Proving Temple's hypothesis for ¹A′, ³A′ and ³A″ in BeH₂⁴⁺ (isosceles triangle with apex angle 30°, R = 1.25 bohr)

Two electrons move in the continuum around fixed nuclei: Be and H(2) are each a distance R from H(1), at an angle of 30°, where R = 1.25. In atomic units Ĥ = h₁ + h₂ + 1/r₁₂, with h = −∇²/2 − 4/r_Be − 1/r_H(1) − 1/r_H(2). Energies omit the nuclear repulsion, 4/0.647 + 1/1.25 + 4/1.25 ≈ 10.182. The point group is Cs, with Be at (0.26, 0, 0), H(1) at (−0.89, −0.50, 0) and H(2) at (−0.15, 0.50, 0). In each of the sectors ¹A′ (totally symmetric), ³A′ and ³A″ (transforming like z), the levels are E₀ ≤ E₁ ≤ …, with each multiplet counted once. How much repulsion must a bound on E₁ keep for Temple's inequality to bound E₀?

Bounds are rounded outwards (lower ones and ρ down, upper ones up). Gaps and widths come from the printed numbers, and the gaps are rounded up.

For a normalized ψ of K symmetrized correlated Gaussians, λ = ⟨Ĥ⟩ is an upper bound and r = (Ĥ − λ)ψ is the residual. If λ < ρ ≤ E₁, then (Ĥ − E₀)(Ĥ − ρ) ≥ 0, which gives Temple's E₀ ≥ λ − ‖r‖²/(ρ − λ). Even with half its kinetic energy, h is certified to stay above −19. So with T the electrons' kinetic energy and any s > 0, Ĥ + c ≥ (T + s)/2 for c = 38 + s/2. Dividing the product by Ĥ + c discounts the residual's short wavelengths, and gives the weighted bound E₀ ≥ λ − μ(ρ + c)/(ρ − λ) for a certified μ ≥ 2⟨r|(T + s)⁻¹|r⟩. Both norms are rounded up far enough to cover the rounding of λ.

The states of h below −1.46 are counted by the eigenvalues above 1 of its Birman–Schwinger kernel. Expanding that in 1518 Sturmians, with a bound on the rest, shows that eigenvalue number 15 is at most 0.914, so there are only 14: 10×a′ + 4×a″. Gaussian orbitals |i⟩ approximate those, and 10×a′ + 4×a″ more, marked °, allow for correlation. Bounds on their residuals prove h ≥ Σ eᵢ|i⟩⟨i| − 1.46(1 − P), where P projects on all 28. These are the main ones used below, with their radius about the centre of charge, their mean inverse distance from each kind of centre (which shows where they sit) and their e:

orbital | √⟨r²⟩ | ⟨1/r_Be⟩ | ⟨1/r_H(1)⟩ | ⟨1/r_H(2)⟩ | e
1a′ | 0.485 | 4.00 | 0.81 | 1.61 | −10.370
2a′ | 1.01 | 1.31 | 1.17 | 1.48 | −4.360
3a′ | 1.09 | 1.17 | 1.03 | 1.25 | −3.957
1a″ | 1.14 | 1.17 | 0.72 | 1.00 | −3.608
4a′ | 1.5 | 1.14 | 0.55 | 0.80 | −3.257
5a′ | 1.7 | 0.77 | 0.96 | 0.72 | −2.218
2a″ | 2.0 | 0.63 | 0.66 | 0.60 | −1.965
7a′ | 2.3 | 0.60 | 0.57 | 0.59 | −1.913
3a″ | 2.0 | 0.61 | 0.52 | 0.63 | −1.886
9a′ | 2.5 | 0.57 | 0.48 | 0.59 | −1.816
4a″ | 2.6 | 0.56 | 0.42 | 0.52 | −1.729
11a′° | 2.0 | 0.82 | 0.92 | 0.86 | −0.980
12a′° | 2.1 | 0.88 | 0.60 | 1.16 | −0.773

Without repulsion a configuration has its bare energy, the sum of its e. A state with an electron outside P is only known to lie above −10.370 − 1.46 = −11.830, a ceiling on every bound from these orbitals. Bazley's projection restores part of the repulsion: by Cauchy–Schwarz, 1/r₁₂ is at least the operator that is (Q r₁₂ Q)⁻¹ on a set Q of configurations and 0 elsewhere, so that replacement lowers every level. A bound is set either by an eigenvalue of the matrix inside Q or by something left outside. Q starts from the lowest two configurations. Each later step adds the lowest one outside if that holds the bound down, and otherwise the one that gains most at that step. The first few give a certificate: with their bare energies D on a diagonal and a rounded matrix M ≥ Q r₁₂ Q, completing squares in D + M⁻¹ − x leaves as many negative ones as there are eigenvalues below x. That is done with the exact M⁻¹ and shown rounded, without terms under 0.0005, and rounding M and x can leave it a little below the table's row for the same configurations. The conclusions use each table's last row, and not these short certificates. Each table also shows how far below λ the two bounds on E₀ fall with that ρ, rounded up.

¹A′ has 20·21/2 (a′⊗a′) + 8·9/2 (a″⊗a″) = 246 configurations. With K = 256 (57 s), λ = −18.3716049, ‖r‖² = 0.991, s = 10, c = 43 and μ = 2.48×10⁻⁶.

added to Q | its bare energy | ρ set by | ρ | ρ − λ | Temple gap | weighted gap
nothing |  | 1a′ 2a′ | −14.730 | 3.6416049 | 0.273 | 0.0000193
(1a′)² | −10.370 − 10.370 = −20.740 | 1a′ 2a′ | −14.730 | 3.6416049 | 0.273 | 0.0000193
1a′ 2a′ | −10.370 − 4.360 = −14.730 | 1a′ 3a′ | −14.327 | 4.0446049 | 0.246 | 0.0000176
1a′ 3a′ | −10.370 − 3.957 = −14.327 | Q's matrix | −13.762 | 4.6096049 | 0.215 | 0.0000158
1a′ 7a′ | −10.370 − 1.913 = −12.283 | Q's matrix | −13.744 | 4.6276049 | 0.215 | 0.0000157
1a′ 5a′ | −10.370 − 2.218 = −12.588 | Q's matrix | −13.730 | 4.6416049 | 0.214 | 0.0000157
1a′ 11a′° | −10.370 − 0.980 = −11.350 | Q's matrix | −13.711 | 4.6606049 | 0.213 | 0.0000156
all 246 |  | Q's matrix | −13.590 | 4.7816049 | 0.208 | 0.0000153

Dropping the repulsion already gives ρ > λ. For the first three, with x = −13.763:

rows of M | rows of M⁻¹, to four decimals | diagonal of D + M⁻¹ − x
0.543  −0.108  0.009 | 1.8799  0.1925  −0.0012 | −5.0971
−0.108  1.054  −0.081 | 0.1925  0.9741  0.0727 | 0.0071
0.009  −0.081  1.061 | −0.0012  0.0727  0.9481 | 0.3841

The quadratic form is about −5.097(v₁ − 0.038v₂)² + 0.384(v₃ + 0.189v₂)² + 0.0006v₂². Outside Q nothing is below 1a′ 4a′ at −13.627, so E₁ ≥ −13.763, against the table's −13.762.

³A′ has 20·19/2 (a′⊗a′) + 8·7/2 (a″⊗a″) = 218 configurations. With K = 256 (55 s), λ = −13.74634, ‖r‖² = 1.26, s = 10, c = 43 and μ = 2.15×10⁻⁵.

added to Q | its bare energy | ρ set by | ρ | ρ − λ | Temple gap | weighted gap
nothing |  | 1a′ 3a′ | −14.327 | −0.58066 | no bound | no bound
1a′ 2a′ | −10.370 − 4.360 = −14.730 | Q's matrix | −13.855 | −0.10866 | no bound | no bound
1a′ 3a′ | −10.370 − 3.957 = −14.327 | 1a′ 4a′ | −13.627 | 0.11934 | 10.6 | 0.00530
1a′ 4a′ | −10.370 − 3.257 = −13.627 | Q's matrix | −13.448 | 0.29834 | 4.23 | 0.00213
1a′ 9a′ | −10.370 − 1.816 = −12.186 | Q's matrix | −13.429 | 0.31734 | 3.98 | 0.00201
1a′ 12a′° | −10.370 − 0.773 = −11.143 | Q's matrix | −13.419 | 0.32734 | 3.85 | 0.00195
3a′ 4a′ | −3.957 − 3.257 = −7.214 | Q's matrix | −13.412 | 0.33434 | 3.77 | 0.00191
all 218 |  | Q's matrix | −13.341 | 0.40534 | 3.11 | 0.00158

In this order it takes two configurations to lift ρ above λ. For the first three, with x = −13.449:

rows of M | rows of M⁻¹, to four decimals | diagonal of D + M⁻¹ − x
1.143  −0.064  −0.081 | 0.8813  0.0478  0.0526 | −0.3997
−0.064  1.149  0.028 | 0.0478  0.8734  −0.0155 | −0.0046
−0.081  0.028  1.331 | 0.0526  −0.0155  0.7548 | 0.5768

The quadratic form is about 0.577(v₃ + 0.091v₁ − 0.027v₂)² − 0.405(v₁ − 0.122v₂)² + 0.0009v₂². Outside Q nothing is below 1a′ 5a′ at −12.588, so E₁ ≥ −13.449, against the table's −13.448.

³A″ has 20·8 (a′⊗a″) = 160 configurations. With K = 256 (90 s), λ = −12.996494, ‖r‖² = 1.45, s = 10, c = 43 and μ = 2.26×10⁻⁵.

added to Q | its bare energy | ρ set by | ρ | ρ − λ | Temple gap | weighted gap
nothing |  | 1a′ 2a″ | −12.335 | 0.661494 | 2.20 | 0.001048
1a′ 1a″ | −10.370 − 3.608 = −13.978 | 1a′ 2a″ | −12.335 | 0.661494 | 2.20 | 0.001048
1a′ 2a″ | −10.370 − 1.965 = −12.335 | 1a′ 3a″ | −12.256 | 0.740494 | 1.96 | 0.000939
1a′ 3a″ | −10.370 − 1.886 = −12.256 | 1a′ 4a″ | −12.099 | 0.897494 | 1.62 | 0.000779
1a′ 4a″ | −10.370 − 1.729 = −12.099 | ceiling | −11.830 | 1.166494 | 1.25 | 0.000604

Dropping the repulsion already gives ρ > λ. For the first three, with x = −11.809:

rows of M | rows of M⁻¹, to four decimals | diagonal of D + M⁻¹ − x
1.157  −0.138  −0.026 | 0.8720  0.0625  0.0118 | −1.2970
−0.138  1.926  −0.001 | 0.0625  0.5237  0.0011 | −0.0023
−0.026  −0.001  1.925 | 0.0118  0.0011  0.5196 | 0.0726

The quadratic form is about −1.297(v₁ − 0.048v₂ − 0.009v₃)² + 0.0727(v₃ + 0.023v₂)² + 0.0007v₂². Outside Q nothing is below 1a′ 4a″ at −12.099, so E₁ ≥ −12.099.

Below, E₀ is enclosed by λ and the smallest gap. Separate Ritz calculations bound E₁ from above. The width of E₀'s enclosure is given relative to the ionization energy (the ion's ground energy, from a separate trial function, less this level's upper bound: −10.366 + 18.371 = 8.005 for ¹A′, −10.366 + 13.746 = 3.380 for ³A′, −10.366 + 12.996 = 2.630 for ³A″).

sector | leading configurations of E₀ → E₁ (uncertified) | E₀ | width | E₁ | E₁ − E₀
¹A′ | (1a′)² (98%) → 1a′ 2a′ (88%) | [−18.3716202, −18.3716049] | 0.00019% | [−13.59, −13.545] | [4.781, 4.827]
³A′ | 1a′ 2a′ (96%) → 1a′ 3a′ (96%) | [−13.74792, −13.74634] | 0.047% | [−13.341, −13.324] | [0.405, 0.424]
³A″ | 1a′ 1a″ (97%) → not identified | [−12.997098, −12.996494] | 0.023% | [−11.83, −11.723] | [1.166, 1.275]

The second Ritz value of ψ's Gaussians, −13.505 in ¹A′, −13.273 in ³A′ and −11.682 in ³A″, is above E₁ and would be a false ρ. The lowest triplet is ³A′, as the same methods give ³A″ ≥ −12.997098.